One hole at infinite repulsion on a graph of five sites and eight bonds

Four electrons, at most one to a site, move with the hopping T for each spin, whose one-particle matrix is also called T. For this Hamiltonian H, enclose the lowest eigenvalue E₀, and compare it with the fully polarized states, for
  (a) T = −(c₁†c₂ + c₁†c₃ + c₂†c₃ + c₂†c₄ + c₂†c₅ + c₃†c₄ + c₃†c₅ + c₄†c₅ + h.c.)
  (b) T = −(2c₁†c₂ + 2c₁†c₃ + 2c₂†c₃ + 2c₂†c₄ + 2c₂†c₅ + 2c₃†c₄ + 2c₃†c₅ + c₄†c₅ + h.c.)
  (c) T = −(c₁†c₂ + c₁†c₃ + 2c₂†c₃ + 2c₂†c₄ + 2c₂†c₅ + 2c₃†c₄ + 2c₃†c₅ + c₄†c₅ + h.c.)
  (d) T = −(3c₁†c₂ + 3c₁†c₃ + 2c₂†c₃ + 3c₂†c₄ + 2c₂†c₅ + 3c₃†c₄ + 3c₃†c₅ + c₄†c₅ + h.c.)

Bounds are rounded outwards (lower ones down, upper ones up). Percentages come from the rounded numbers as printed.

(a) Split a state by the hole's site. Each hop maps one part unitarily onto another, so by Cauchy–Schwarz the energy is at least that of one particle whose amplitudes are the parts' norms, with every hopping negative (Nagaoka). For a positive vector, the least ratio of image to vector bounds that matrix from below. The negative hoppings map (9, 15, 15, 13, 13) to (−30, −50, −50, −43, −43), so E₀ ≥ −10/3 ≥ −3.3334.

Among polarized electrons the hole moves with −T. For the hole's amplitudes x in a polarized state, xᵀ(2 − T)x = (1/2)(2x₁ + x₂ + x₃)² + (1/2)(x₂ + x₃ + 2x₄ + x₅)² + (1/4)(2x₂ + x₅)² + (1/4)(2x₃ + x₅)² + x₅², so no polarized state lies below −2.

Pair the electrons instead, in singlets (i,j) = (c†ᵢ↑c†ⱼ↓ + c†ⱼ↑c†ᵢ↓)/√2, and add up one pairing for each site of the hole:
hole | singlets | amplitude a
1 | (2,3)(4,5) | 4
2 | (1,3)(4,5) | 5
3 | (1,2)(4,5) | 5
4 | (1,5)(2,3) | −3
5 | (1,4)(2,3) | −3
A hop moves one end of a singlet, and each loop of 2k sites by which two pairings differ gives their overlap a factor (−½)ᵏ⁻¹. The hops have the overlaps 1 on 1–2, 1–3, 2–3, 4–5; −1/2 on 2–4, 2–5, 3–4, 3–5. So ⟨H⟩ = −2Σ |Tᵢⱼ|·overlap·aᵢaⱼ/Σ aᵢ² = −2(20 + 20 + 25 + 15/2 + 15/2 + 15/2 + 15/2 + 9)/84 = −52/21 ≤ −2.4761, and no ground state is fully polarized.

Hence −3.3334 ≤ E₀ ≤ −2.4761, a gap of 35% of the trial energy's depth below the spectrum's mean (at 0). Numerically (uncertified) E₀ ≈ −2.4812, so the lower bound has over 99% of the slack.

(b) The negative hoppings map (16, 25, 25, 19, 19) to (−100, −158, −158, −119, −119), so E₀ ≥ −6.32.

For the hole's amplitudes x in a polarized state, xᵀ(4 − T)x = (2x₁ + x₂ + x₃)² + (1/3)(3x₂ + x₃ + 2x₄ + 2x₅)² + (2/3)(2x₃ + x₄ + x₅)² + (1/2)(2x₄ − x₅)² + (3/2)x₅², so no polarized state lies below −4.

Pair the electrons instead:
hole | singlets | amplitude a
1 | (2,3)(4,5) | 5
2 | (1,3)(4,5) | 6
3 | (1,2)(4,5) | 6
4 | (1,5)(2,3) | −3
5 | (1,4)(2,3) | −3
The hops have the overlaps 1 on 1–2, 1–3, 2–3, 4–5; −1/2 on 2–4, 2–5, 3–4, 3–5. So ⟨H⟩ = −2(60 + 60 + 72 + 18 + 18 + 18 + 18 + 9)/115 = −546/115 ≤ −4.7478, and no ground state is fully polarized.

Hence −6.32 ≤ E₀ ≤ −4.7478, a gap of 33% of the trial energy's depth below the spectrum's mean (at 0). Numerically E₀ ≈ −4.9028, so the lower bound has 90% of the slack.

(c) The negative hoppings map (7, 19, 19, 16, 16) to (−38, −109, −109, −92, −92), so E₀ ≥ −23/4 = −5.75.

For the hole's amplitudes x in a polarized state, xᵀ(3 − T)x = (1/3)(3x₁ + x₂ + x₃)² + (1/3)(2x₂ + 2x₃ + 3x₄ + x₅)² + (2/3)(x₂ + x₃ + 2x₅)² + (1/6)(2x₂ − x₃)² + (1/2)x₃², so no polarized state lies below −3.

Pair the electrons instead:
hole | singlets | amplitude a
1 | (2,3)(4,5) | −2
2 | (1,4)(3,5) | 7
3 | (1,4)(2,5) | 7
4 | (1,5)(2,3) | −2
5 | (1,4)(2,3) | 6
The hops have the overlaps −1/2 on 1–2, 1–3, 2–4, 3–4; 1 on 2–3, 2–5, 3–5, 4–5. So ⟨H⟩ = −2(7 + 7 + 98 + 14 + 84 + 14 + 84 − 12)/142 = −296/71 ≤ −4.1690, and no ground state is fully polarized.

Hence −5.75 ≤ E₀ ≤ −4.1690, a gap of 38% of the trial energy's depth below the spectrum's mean (at 0). Numerically E₀ ≈ −4.3970, so the lower bound has 86% of the slack.

(d) The negative hoppings map (9, 12, 13, 10, 9) to (−75, −101, −108, −84, −73), so E₀ ≥ −101/12 ≥ −8.4167.

For the hole's amplitudes x in a polarized state, xᵀ(6 − T)x = (3/2)(2x₁ + x₂ + x₃)² + (1/6)(3x₂ + 3x₃ + 6x₄ + x₅)² + (1/12)(6x₂ − 2x₃ + 3x₅)² + (1/24)(8x₃ + 9x₅)² + (41/24)x₅², so no polarized state lies below −6.

Pair the electrons instead:
hole | singlets | amplitude a
1 | (2,3)(4,5) | 2
2 | (1,3)(4,5) | 2
3 | (1,2)(4,5) | 2
4 | (1,5)(2,3) | −1
5 | (1,4)(2,3) | −1
The hops have the overlaps 1 on 1–2, 1–3, 2–3, 4–5; −1/2 on 2–4, 2–5, 3–4, 3–5. So ⟨H⟩ = −2(12 + 12 + 8 + 3 + 2 + 3 + 3 + 1)/14 = −44/7 ≤ −6.2857, and no ground state is fully polarized.

Hence −8.4167 ≤ E₀ ≤ −6.2857, a gap of 34% of the trial energy's depth below the spectrum's mean (at 0). Numerically E₀ ≈ −6.6164, so the lower bound has 84% of the slack.